Certified correlations of the spin-(½, ½, ½, 3/2) Heisenberg chain of linked three-pointed stars

Each cell n ∈ ℤ has spins aₙ, bₙ, cₙ and dₙ of lengths ½, ½, ½ and 3/2 (ħ = 1), and

H = Σₙ [aₙ·bₙ + bₙ·cₙ + bₙ·dₙ + 0.25 dₙ·aₙ₊₁].

Bound the mean of O = bₙ·dₙ, averaged over n, in every ground state, and then other correlations.

Bounds, including those on probabilities, are rounded outwards (lower ones down, upper ones up). Widths and probabilities come from the printed bounds.

The spectrum of O runs from −1.25 to 0.75. A matrix-product state of bond dimension χ = 48 has energy at most U = −1.9899 per cell. A ground state of H is a trial state for H + tΣₙO, so if that operator's energy is at least L(t), then t⟨O⟩ ≥ L(t) − U.

For t = 1, that operator is the sum of the translates of

K = a₂·b₂ + b₂·c₂ + 2 b₂·d₂ + 0.25 d₁·a₂.

The lowest sectors of K begin at −3.1784 for total spin ½, −3.133 for 3/2 and −3.040 for 5/2. So ⟨O⟩ ≥ (−3.179 + 1.9899)/1 ≥ −1.190.

For t = −0.5, take

K = a₂·b₂ + b₂·c₂ + 0.5 b₂·d₂ + 0.25 d₁·a₂.

The lowest sectors of K begin at −1.540 for total spin ½, −1.498 for 3/2 and −1.412 for 5/2. So ⟨O⟩ ≤ (−1.540 + 1.9899)/(−0.5) ≤ −0.899.

Averaged over translations, any state's density matrix on the consecutive sites d₁, a₂, b₂, c₂, d₂, a₃, b₃, c₃, d₃ (written d₁…d₃) has equal marginals on its first and last five spins. Minimizing the energy over all such matrices, at round values of t picked with hindsight from the optimization below, gives:

t | L(t) | ⟨O⟩
−0.5 | −1.519 | ≤ −0.941
−0.2 | −1.7947 | ≤ −0.976
−0.1 | −1.8961 | ≤ −0.938
0.2 | −2.2176 | ≥ −1.139
0.5 | −2.557 | ≥ −1.135
1 | −3.142 | ≥ −1.153

With t optimized for each side (in places only coarsely), and shown rounded, the interval closes as follows. Each row rests on separate certificates, which are not printed. Widths are fractions of the operator's spectral range.

best cluster tried of each length, by L(0) | L(0) | best t found (lower, upper) | ⟨O⟩ | width | time
d₁…d₂ | −2.031 | 0.91, −0.457 | −1.189 to −0.903 | 14% | 0.4 s
a₁…b₂ | −2.019 | 0.68, −0.358 | −1.166 to −0.916 | 13% | 0.1 s
b₁…d₂ | −2.016 | 0.614, −0.346 | −1.161 to −0.927 | 12% | 0.2 s
a₁…d₂ | −2.016 | 0.608, −0.346 | −1.158 to −0.927 | 12% | 0.4 s
d₁…d₃ | −2.001 | 0.35, −0.2409 | −1.130 to −0.978 | 7.6% | 3 s

Without any U, d₁…d₃ allows −1.25 to 0.75; with U = −1.437 (χ = 1), −1.25 to −0.199; with U = −1.967 (χ = 2), −1.173 to −0.905; with U = −1.9799 (χ = 4), −1.153 to −0.942; with U = −1.9878 (χ = 8), −1.136 to −0.969.

The same method bounds other means. The last two columns, from the density matrix that gives L(0) and from the trial state, are uncertified.

operator | spectral range | proved on d₁…d₃ | width | at L(0) | trial state
aₙ·bₙ | 1 | −0.369 to −0.240 | 13% | −0.306 | −0.301
bₙ·cₙ | 1 | −0.426 to −0.295 | 13% | −0.362 | −0.363
bₙ·dₙ | 2 | −1.130 to −0.978 | 7.6% | −1.061 | −1.058
dₙ·aₙ₊₁ | 2 | −1.172 to −0.977 | 9.8% | −1.091 | −1.074
cₙ·dₙ | 2 | 0.682 to 0.75 | 3.4% | 0.736 | 0.733
aₙ·cₙ | 1 | 0.196 to 0.25 | 5.4% | 0.237 | 0.231
cₙ·aₙ₊₁ | 1 | −0.349 to −0.174 | 18% | −0.263 | −0.251
dₙ·bₙ₊₁ | 2 | 0.543 to 0.675 | 6.6% | 0.621 | 0.574
aₙ·dₙ | 2 | 0.574 to 0.736 | 8.1% | 0.677 | 0.653

These averages over n have consequences. The spins bₙ and cₙ are entangled for at least some n, as −0.295 < −0.25, the limit for separable states, and form a singlet with mean probability 54.5 to 67.6%. The spins bₙ and dₙ are entangled for at least some n, as −0.978 < −0.75. The spins dₙ and aₙ₊₁ are entangled for at least some n, as −0.977 < −0.75.